Barta's bound for the XY model on a polyhedron of 20 triangles and 6 quadrilaterals

For 18 spins 1/2, H = Σ (−SᵢˣSⱼˣ − SᵢʸSⱼʸ) over 42 bonds: the path 1–2–…–18, 1–3, 1–6, 1–11, 2–4, 2–11, 3–6, 4–9, 4–10, 5–7, 5–8, 5–9, 6–12, 7–12, 7–14, 8–15, 8–16, 9–18, 10–13, 10–18, 11–13, 12–14, 13–18, 14–17, 15–17, 16–18. Bound the lowest energy E with total Sᶻ = 0, and the step from E to the lowest energy with Sᶻ = 1.

Bounds are rounded outwards (lower ones down, upper ones up) unless marked “about”, and the stars' minima are rounded down. Errors and the step's range come from the printed bounds.

Every exchange element is −1/2, though the graph has odd loops, so E ≥ min Hψ/ψ for any ψ > 0 on the 48,620 configurations with 9 spins down. If a counts antiparallel bonds, ψ = 1 has Hψ/ψ = −0.5a. As a is at most 30 and averages 42×2×9×9/(18×17) = 378/17, −15 ≤ E ≤ −11.117.

Take ψ = tᵃ with t = 1.1. Exchanging an antiparallel bond's spins adds −½t^(the change in a) to the diagonal energy. The worst configuration at each a:
a | configurations | down spins of the worst | Hψ/ψ
30 | 20 | {1,4,6,7,9,11,13,15,16} | −½(4 + 4t⁻¹ + 8t⁻² + 4t⁻³ + 10t⁻⁴) ≥ −12.042
29 | 252 | {1,4,6,8,9,11,13,14,16} | −½(6 + 4t⁻¹ + 10t⁻² + 4t⁻³ + 5t⁻⁴) ≥ −12.161
28 | 744 | {1,2,6,8,9,10,12,14,16} | −½(8 + 6t⁻¹ + 10t⁻² + 2t⁻³ + 2t⁻⁴) ≥ −12.294
27 | 1756 | {3,5,6,8,10,11,13,14,16} | −½(t² + t + 9 + 6t⁻¹ + 7t⁻² + t⁻³ + 2t⁻⁴) ≥ −12.334
26 | 3576 | {1,3,4,7,8,10,13,14,16} | −½(2t + 16 + 6t⁻¹ + 2t⁻²) ≥ −12.654
25 | 4404 | {3,4,5,8,11,12,13,14,16} | −½(t⁴ + 2t² + 3t + 9 + 5t⁻¹ + 5t⁻²) ≥ −12.431
24 | 6348 | {1,3,6,8,9,10,13,14,15} | −½(4t² + 4t + 16) ≥ −12.620
23 | 7164 | {4,5,6,10,11,12,13,15,16} | −½(2t³ + 6t² + 4t + 7 + 4t⁻¹) ≥ −12.480
22 | 6108 | {1,2,7…11,14,15} | −½(2t³ + 10t² + 2t + 8) ≥ −12.481
21 | 5436 | {1,5,6,8,9,10,11,13,15} | −½(2t³ + 12t² + 2t + 5) ≥ −12.191
20 | 4248 | {2,3,4,7,8,9,12,14,15} | −½(3t⁴ + 3t³ + 8t² + t + 4 + t⁻²) ≥ −11.996
19 | 3348 | {1,5…11,15} | −½(t⁵ + 3t⁴ + t³ + 9t² + 2t + 3) ≥ −11.712
18 | 2252 | {1,2,4,5,7,8,9,14,15} | −½(t⁶ + t⁵ + 5t⁴ + t³ + 4t² + 3t + 1 + t⁻¹ + t⁻²) ≥ −11.455
17 | 1164 | {2,4,5,7…11,15} | −½(2t⁶ + 2t⁵ + 2t⁴ + 8t² + 2t + 1) ≥ −11.287
16 | 852 | {2,3,4,5,7,8,9,14,15} | −½(2t⁶ + 2t⁵ + 4t⁴ + 6t² + 2t) ≥ −11.041
15 | 628 | {4,5,7…13} | −½(4t⁵ + 3t⁴ + 2t³ + 6t²) ≥ −10.379
14 | 192 | {3…9,12,14} | −½(2t⁶ + 2t⁵ + 3t⁴ + 3t³ + 3t² + t) ≥ −9.940
13 | 48 | {1,3…10} | −½(3t⁶ + 2t⁵ + 2t⁴ + 2t³ + 3t² + 1) ≥ −9.378
12 | 68 | {1…5,8,9,10,11} | −½(2t⁶ + 4t⁴ + 4t³ + 2t²) ≥ −8.572
10 | 12 | {1…9} | −½(4t⁶ + 4t⁵ + 2t⁴) ≥ −8.229
So E ≥ −12.654. Raising t worsens the row a = 24, and lowering it a = 26. Numerically, those values of a hold 17% and 16% of the true state's weight.

For comparison, a star of d bonds with Sᶻ = m has its lowest level at −Δ/4 − ½√((d+1)²/4 + (Δ² − 1)m²) if |m| ≤ (d − 1)/2, where Δ = 0 is the zz coupling. Its polarized states, at Δd/4, lie higher. H is half the sum of the stars of 4 and 5 bonds around every site, with the minima −½√(2.5² − 1×0.5²) and −6/4, so E ≥ ½(−6×1.225 − 12×1.5) = −12.675.

The eigenvector certifies −11.72152 ≤ E ≤ −11.72151. Barta's and Rayleigh's bounds, each optimized, with parameters counted after symmetry and errors relative to that upper end:
  tᵃ (1 parameter, 0.1 s): −12.644 (7.9%) and −11.646 (0.64%)
  a factor per bond (5 parameters, 0.2 s): −12.632 (7.8%) and −11.669 (0.45%)
  + pairs at distance 2 (13 parameters, 0.3 s): −11.964 (2.1%) and −11.7181 (0.029%)
  + all pairs (18 parameters, 0.6 s): −11.868 (1.2%) and −11.72061 (0.0077%)
Rayleigh's best t is about 1.138, and at its unrounded value Barta's bound is about −13.1.

With 8 spins down, such functions give [−11.737, −11.5708]. So by them alone the step lies between −11.737 + 11.72061 = −0.01639 and −11.5708 + 11.868 = 0.2972, which doesn't even show its sign. That sector's eigenvector certifies [−11.57177, −11.57176], and the two eigenvectors narrow the difference to [0.14974, 0.14976].